Heat-bath dynamics of sequences of 4 letters with forbidden neighbours

Each site of an infinite chain holds one of a, b, c, d. There may be no string cc, db or dc. All allowed configurations have equal weight. At rate 1 each site is redrawn given all the others. Bound the generator's gap Δ in equilibrium.

All bounds are rounded outwards (lower ones down, upper ones up). The percentage width comes from the printed bounds, as does the percentage after “at least”, which is rounded down.

Minus the generator is H = Σhᵢ, with projectors hᵢ = 1 − (conditional average over site i). In each context, with a dot for that site, the odds of a:b:c:d are
1:1:1:1 in a·a a·d b·a b·d
1:1:1:0 in a·b b·b
1:1:0:0 in a·c b·c c·b c·c
1:1:0:1 in c·a c·d
1:0:0:1 in d·a d·d
Elsewhere its value is forced.
The moves connect all fillings of 2 or more sites, so only constants are invariant.

Path coupling gives Δ ≥ κ if a one-site difference between two copies always heals faster, by κ, than it spreads. The same update rule extends to forbidden configurations, so the copies may pass through those. The difference heals at rate 1, and spreads at the total variation by which it shifts a neighbour's law. When the site beyond is a, b, c, d, that is:
difference | left | right | worst total
a/b | 1/4, 1/4, 1/3, 1/2 | 0, 0, 0, 0 | 1/2
a/c | 1/2, 1/2, 1/3, 1/2 | 1/4, 1/3, 0, 1/4 | 5/6
a/d | 0, 0, 0, 0 | 1/2, 2/3, 1/2, 1/2 | 2/3
b/c | 1/3, 1/3, 0, 0 | 1/4, 1/3, 0, 1/4 | 2/3
b/d | 1/4, 1/4, 1/3, 1/2 | 1/2, 2/3, 1/2, 1/2 | 7/6
c/d | 1/2, 1/2, 1/3, 1/2 | 1/3, 1/2, 1/2, 1/3 | 1
So κ = 1 − 7/6 = −1/6, which fails.

On 2 free sites (in parentheses) between fixed ones, the slowest blocks of H are
c(aa,ab,ac,ba,bb,bc,da)b: [[8,−2,−2,−2,0,0,−2], [−2,7,−2,0,−3,0,0], [−2,−2,7,0,0,−3,0], [−2,0,0,8,−2,−2,−2], [0,−3,0,−2,7,−2,0], [0,0,−3,−2,−2,7,0], [−2,0,0,−2,0,0,4]]/6, characteristic polynomial x(x − 1)²(x − 2)²(9x² − 18x + 7), eigenvalues 0, (3 − √2)/3, 1 (×2), (3 + √2)/3, 2 (×2)
d(aa,ab,ac,ad,da,dd)a (and 1 more with this spectrum): [[5,−1,−1,−1,−2,0], [−1,3,−1,−1,0,0], [−1,−1,3,−1,0,0], [−1,−1,−1,5,0,−2], [−2,0,0,0,4,−2], [0,0,0,−2,−2,4]]/4, eigenvalues 0, 1/2, 1 (×2), 3/2, 2
d(aa,ab,ac,da)b: [[7,−2,−2,−3], [−2,4,−2,0], [−2,−2,4,0], [−3,0,0,3]]/6, characteristic polynomial x(x − 1)(3x² − 6x + 2), eigenvalues 0, (3 − √3)/3, 1, (3 + √3)/3
d(aa,ab,da)c: [[2,−1,−1], [−1,1,0], [−1,0,1]]/2, eigenvalues 0, 1/2, 3/2

A short certificate, checked exactly, is M = {h₁,h₂} + ΣᵢΣ_P aᵢ(P) Pᵢ ≥ 0, where h = ΣP, with one projector P for each context:
context | a₁, a₂ | 1 − Σa
a·a, a·d, b·a, b·d, c·d, d·d | 0.4, 0.39 | 0.21
a·b | 0.34, 0.45 | 0.21
a·c, b·c | −0.5, 1.29 | 0.21
b·b | 0.35, 0.44 | 0.21
c·a | 0.5, 0.29 | 0.21
c·b | −0.38, 1.17 | 0.21
c·c | 0.8, −0.01 | 0.21
d·a | 1, −0.21 | 0.21
The anticommutators have total weight 1 at distance 1, as in H², and farther terms commute and have products ≥ 0. So the translates of M add up to at most H² − 0.21H, and Δ ≥ 0.21.

The transfer matrix on a, b, c, d is [[1,1,1,1], [1,1,1,1], [1,1,0,1], [1,0,0,1]]. From x(x³ − 3x² − x + 1) = 0 its top eigenvalue is 3.214, with left vector (1, 0.6889, 0.5254, 1) and right (1, 1, 0.7627, 0.4516). Unrounded, these give P(aa) = 0.122, P(ab) = 0.122, P(ac) = 0.0934, P(ad) = 0.0553, P(ba) = 0.0843, P(bb) = 0.0843, P(bc) = 0.0643, P(bd) = 0.0381, P(ca) = 0.0643, P(cb) = 0.0643, P(cd) = 0.0290, P(da) = 0.122, P(dd) = 0.0553, which add up to 1 before rounding.

Upper bounds. A test function Σₓe^(ikx)uₓ gives Δ ≤ f/S, its Dirichlet form over its variance, per site. Below, [w] is 1 where the string w occurs and 0 elsewhere. For u = [b] − [d] at k = 0, f sums probability × rate × |change|² over one direction of each move that contributes: (b→a)c 0.06432 × 1/2 × 1; (c→b)a 0.06432 × 1/4 × 1; (c→b)b 0.06432 × 1/3 × 1; (c→b)d 0.02905 × 1/4 × 1; a(b→a)a 0.03809 × 1/4 × 1; a(b→a)b 0.03809 × 1/3 × 1; a(b→a)d 0.01720 × 1/4 × 1; a(d→a) 0.05529 × 1/4 × 1; a(d→b) 0.05529 × 1/4 × 4; a(d→c) 0.05529 × 1/4 × 1; b(b→a)a 0.02624 × 1/4 × 1; b(b→a)b 0.02624 × 1/3 × 1; b(b→a)d 0.01185 × 1/4 × 1; b(d→a) 0.03809 × 1/4 × 1; b(d→b) 0.03809 × 1/4 × 4; b(d→c) 0.03809 × 1/4 × 1; c(b→a)a 0.02001 × 1/3 × 1; c(b→a)b 0.02001 × 1/2 × 1; c(b→a)d 0.009037 × 1/3 × 1; c(d→a) 0.02905 × 1/3 × 1; c(d→b) 0.02905 × 1/3 × 4; d(d→a) 0.05529 × 1/2 × 1. S is the Fourier sum of the covariances at all distances, and both come from unrounded values. The best few distinct bounds from each length of string, with k the best multiple of π/2 or π/3 for each u:
u | mean | covariance at distance 0, 1, … | k | S | f | Δ ≤
[c] | 0.158 | 0.133, −0.0249, 0.00566 | π | 0.197 | 0.113 | 0.574
[d] | 0.178 | 0.146, 0.0237, 0.00282 | 0 | 0.200 | 0.117 | 0.585
[a] − [c] | 0.236 | 0.496, −0.0909, 0.00913 | π | 0.70365 | 0.40457 | 0.575
[b] − [d] | 0.0934 | 0.440, 0.0928, 0.0189 | 0 | 0.668 | 0.358 | 0.536
[da] | 0.122 | 0.107, −0.0150, −0.00314 | π/3 | 0.0961 | 0.0892 | 0.929
[dd] | 0.0553 | 0.0522, 0.0141, 0.00229 | 0 | 0.0858 | 0.0813 | 0.948
Optimizing u on 2, 3, 4, 5 sites (9, 29, 93, 299 parameters, 0.5 s) gives Δ ≤ 0.4837, 0.48239, 0.48235, 0.48235 at k = 0.

Lower bounds. Let εₘ be the least nonzero level of m consecutive terms with the worst fixed boundary. Terms more than 1 apart commute, so their products are ≥ 0, and ‖h‖ ≤ 1. Squaring the block and adding its translates, as Knabe did, then gives Δ ≥ (mεₘ − 1)/(m − 1). Gosset and Mozgunov's weights j(m + 1 − j) on the terms give (25/21)(ε₄ − 1/5) at m = 4. More flexibly, a semidefinite program makes Σᵢⱼhᵢhⱼ/(m − |i − j|) − γΣhᵢ/m + Y⊗1 − 1⊗Y ≥ 0 on the block, where Y acts on the excited states of m − 1 terms, within each class of strings that they connect. Over all translates Y cancels and only distant products are missing, so H² ≥ γH and Δ ≥ γ.
m | largest matrix | εₘ ≥ | that boundary | Knabe | Gosset–Mozgunov | unknowns in Y | γ | seconds
2 | 13 | 0.4226 | d…b | none | none | 42 | 0.403 | 0.1
3 | 42 | 0.4412 | d…c | 0.1618 | 0.196 | 586 | 0.4810 | 0.4
4 | 135 | 0.4491 | d…b | 0.265 | 0.296 | 6542 | 0.48222 | 50

What mattered at m = 3. Each version of that inequality is limited by a worst block state (uncertified), whose products at distance 0, 1, … add up to about the best γ, in units of its energy. With Y = 0 it has 42, 50, 8% of its energy on successive terms, whereas Y forces equal shares.
version | % of its energy in the leading contexts | products by distance | γ
Y = 0 | a·a: 33, d·a: 30, a·b: 15, d·d: 13, the rest: 9 | 1.000, −0.838, 0.001 | 0.162
no products beyond distance 1 | a·b: 20, a·a: 20, b·b: 19, b·a: 18, the rest: 23 | 1.000, −0.579 | 0.420
full | a·a: 24, b·a: 16, a·d: 13, c·a: 10, the rest: 37 | 1.000, −0.522, 0.003 | 0.4810

So 0.48222 ≤ Δ ≤ 0.48235, a width of 0.027% of the upper bound. The level ε₄ ≤ 0.4492, with 38, 46, 12, 4% of its energy on successive terms, lies at least 6.8% below Δ: the ends put it inside the bulk gap.